Effective mass along ∇x from the ground state's density, in a rectangular lattice with plane group p2mg

In the infinite continuum, H = −∇² + (∇²√ρ)/√ρ has ground state √ρ, where

ρ = 1 + 0.4 C₁ + 0.4 C₂
C₁ = sin x sin y
C₂ = cos 2x cos y

The coordinates are the phases of the reciprocal basis vectors, in which ∇² = ∂x² + 2∂y². For small k along ∇x the lowest band is φ|k|². Bound φ = m/m*, which is also a mean-field condensate's superfluid fraction at this density.

Bounds are rounded outwards (lower ones down, upper ones up). Percentages come from the printed numbers.

For periodic u, the state √ρ exp(iκ(x + u)) has energy κ²J, where J = ⟨ρ|∇(x + u)|²⟩ is a mean over the cell. The best u is exact to order κ², so φ = min J. Subdividing the cell proves 0.43 ≤ ρ ≤ 1.57, so φ ≥ 0.43. By Cauchy–Schwarz, any conserved current also gives a lower bound. A uniform one gives φ ≥ 1/⟨1/ρ⟩ ≥ 0.91, and straight streamlines (Leggett) the mean of each line's harmonic mean, φ ≥ 0.91. At fixed x, ρ averages to 1, so no u(x) improves on φ ≤ 1.

Any u has a residual r = ∇·ρ∇(x + u), and correcting it would lower J by exactly ⟨r (−∇·ρ∇)⁻¹ r⟩. Replacing ρ there by its extremes puts the minimum between J − R/0.43 and J − R/1.57, where R = ⟨r (−∇²)⁻¹ r⟩. These eight waves are needed, with −∇²f = tf:

wave | t | mean square
f₁ = cos x sin y | 3 | 1/4
f₂ = sin 2x cos y | 6 | 1/4
f₃ = sin 2x | 4 | 1/2
f₄ = cos x sin 2y | 9 | 1/4
f₅ = sin 2x cos 2y | 12 | 1/4
f₆ = sin 4x | 16 | 1/2
f₇ = cos 3x sin 2y | 17 | 1/4
f₈ = sin 4x cos 2y | 24 | 1/4

∇x·∇C₁ = f₁ and ∇x·∇C₂ = −2 f₂. So u = 0 has r = 0.4 f₁ − 0.8 f₂ and R = 0.4²×(1/4)/3 + 0.8²×(1/4)/6 ≈ 0.04000, giving 0.906 ≤ φ ≤ 0.975, which gains nothing from below. Next vary u in f₁ and f₂.

−∇·(C₁∇f₁) = (1/2) f₃ − (3/2) f₅
−∇·(C₂∇f₁) = (3/4) f₄ + (7/4) f₇
−∇·(C₁∇f₂) = (3/2) f₄ − (5/2) f₇
−∇·(C₂∇f₂) = 2 f₆ + 3 f₈

With coefficients c₁ and c₂, J = 1 − 0.2 c₁ + 0.4 c₂ + 0.75 c₁² + 1.5 c₂². Near its minimum, u = 0.13 f₁ − 0.13 f₂ has J ≈ 0.96003 and
r = 0.01 f₁ − 0.02 f₂ − 0.026 f₃ + 0.039 f₄ + 0.078 f₅ + 0.104 f₆ − 0.221 f₇ + 0.156 f₈.
Then R ≈ 0.00159 (its largest parts being 45% from f₇, 21% from f₆ and 16% from f₈), so 0.9563 ≤ φ ≤ 0.9591. The best u has the symmetry of ∇x·∇ρ, and all such waves up to a cutoff give:

symmetrized waves in u | J ≤ | φ ≥ | φ ≤ | width/(1 − φ) | time
3 with t ≤ 6 | 0.9600 | 0.9562 | 0.9590 | 6.7% | 1 ms
7 with t ≤ 16 | 0.9594 | 0.9568 | 0.9587 | 4.5% | 0.8 ms
16 with t ≤ 33 | 0.95825 | 0.95809 | 0.95821 | 0.29% | 7 ms
36 with t ≤ 68 | 0.9581714 | 0.9581689 | 0.9581707 | 0.0043% | 1 ms
80 with t ≤ 152 | 0.95817022 | 0.95817020 | 0.95817021 | 2.4×10⁻⁵% | 6 ms

So 1.04365590 ≤ m*/m ≤ 1.04365592. Second order in ρ − 1 gives 1 − 0.04000, which is provably too high, by about 4.4% of 1 − φ. Along ∇y, φ lies in [0.9574, 0.9575], so that direction is heavier.

Changing the modulation gives:

ρ | second order | certified φ
1 + 0.2 C₁ + 0.2 C₂ | 0.9900 | [0.9898, 0.9899]
1 + 0.4 C₂ | 0.9733 | [0.9726, 0.9727]
1 + 0.4 C₁ | 0.9867 | [0.9864, 0.9865]